Six quantum particles joined as a network of 9 bonds: bounds from springs

Six distinguishable particles of mass 1, except that numbers 1 and 3 have mass 4, move in the two-dimensional continuum at zero total momentum. They are bonded along 12, 13, 15, 16, 23, 26, 34, 36, 45, and H = Σpᵢ²/2mᵢ + Σ_bonds v(r), with ħ = 1. Bound the ground-state energy E for v = ln r and v = r⁴.

Bounds are rounded outwards (lower ones down, upper ones up), and the constants in their formulas in the safe direction; error margins can move even an exact value by one in its last digit. Percentages come from the printed numbers.

If the kinetic energy is at least Σap², with each p conjugate to its bond, then E is at least the sum of the lowest levels e(a) of ap² + v. The naive split divides each particle's 1/2m equally among its bonds. Any springs kr²/2 on the bonds give a split that wastes nothing: if their ground state has ⟨r²⟩ = D on a bond, then a = kD²/2 and p = Σₗ⟨rₗ·r⟩pₗ/⟨r²⟩ (optimized Hall–Post). In the tables D, a and e are rounded down in turn, and sums count each bond of a row. For k = 1 the normal modes' z = ω² solve (z − 4)(4z² − 15z + 12)(4z² − 17z + 14) = 0, and are 1.12, 1.16, 2.59, 3.13, 4, so Σω = ΣD ≈ 7.51.
bonds | naive a | D | a
12, 16, 23, 36 | 1/32 + 1/6 = 19/96 | 0.75903 | 0.28806
13 | 1/32 + 1/32 = 1/16 | 0.46049 | 0.10602
15, 34 | 1/32 + 1/4 = 9/32 | 0.91802 | 0.42138
26 | 1/6 + 1/6 = 1/3 | 0.99999 | 0.49999
45 | 1/4 + 1/4 = 1/2 | 1.18017 | 0.69640

For v = ln r, scaling gives e(a) ≥ 0.526508 + (ln a)/2. The best springs obey k ∝ 1/D, solved by iteration (0.04 s) and rounded.
bond | naive e | e at k = 1 | tuned k | D | a | e
12 (×4) | −0.2835 | −0.0958 | 0.52 | 1.0594 | 0.2918 | −0.0894
13 | −0.8598 | −0.5956 | 1 | 0.5520 | 0.1523 | −0.4145
15 (×2) | −0.1078 | 0.0943 | 0.35 | 1.5690 | 0.4308 | 0.1054
26 | −0.0228 | 0.1799 | 0.37 | 1.4990 | 0.4156 | 0.0874
45 | 0.1799 | 0.3455 | 0.25 | 2.2049 | 0.6076 | 0.2773
Summing over bonds gives E ≥ −2.0523 (naive), −0.2648 (k = 1) and −0.1966 (tuned k). Parabolas α + 3.29 kr²/2 that touch v lie above it, so envelope theory gives Σα + Σω ≤ −6.3110 + 4.9600 × √3.29, and E ≤ 2.6857. A Gaussian with variances sD has ⟨H⟩ ≤ 1.2400/s + 4.5 ln s + 1.3884, so E ≤ 0.0881 at s = 0.276. Write it as exp(−ρ²/4s). Any function of this hyperradius ρ sees at most −0.49600∇² + 9 ln ρ − 8.5082 in 10 dimensions, the operator that reproduces those terms, so E ≤ 0.0156. A sum of 50 Gaussians reaches −0.0917 (11 s).
Thus −0.1966 ≤ E ≤ −0.0917. Relative to ⟨T⟩ = 4.5, the three splits fall short by 44%, 3.8% and 2.3%, and the envelope misses by 62%. Tuning the springs closes 39% of the gap left at k = 1.

For v = r⁴, scaling gives e(a) ≥ 2.34482 a^(2/3). The best springs obey k ∝ D, solved by iteration (0.04 s) and rounded.
bond | naive e | e at k = 1 | tuned k | D | a | e
12 (×4) | 0.796 | 1.02273 | 0.73 | 0.88098 | 0.28328 | 1.01139
13 | 0.369 | 0.52525 | 0.47 | 0.57595 | 0.07795 | 0.42787
15 (×2) | 1.006 | 1.31792 | 0.83 | 1.00176 | 0.41646 | 1.30765
26 | 1.127 | 1.47712 | 0.91 | 1.10431 | 0.55487 | 1.58332
45 | 1.477 | 1.84225 | 1 | 1.21606 | 0.73940 | 1.91732
Summing over bonds gives E ≥ 8.169 (naive), 10.57138 (k = 1) and 10.58937 (tuned k). Parabolas α + 2.86 kr²/2 that touch v lie below it, so envelope theory gives Σα + Σω ≥ −2.842 + 6.727 × √2.86, and E ≥ 8.534. A Gaussian with variances sD has ⟨H⟩ ≤ 1.6818/s + 65.134 s², so E ≤ 10.754 at s = 0.235. Functions of its hyperradius see at most −0.67272∇² + 0.54279 ρ⁴ in 10 dimensions, so E ≤ 10.696. A sum of 50 Gaussians reaches 10.639 (2.1 s).
Thus 10.58937 ≤ E ≤ 10.639. Relative to the best upper bound, the three splits fall short by 23%, 0.64% and 0.47%, and the envelope misses by 20%. Tuning the springs closes 27% of the gap left at k = 1.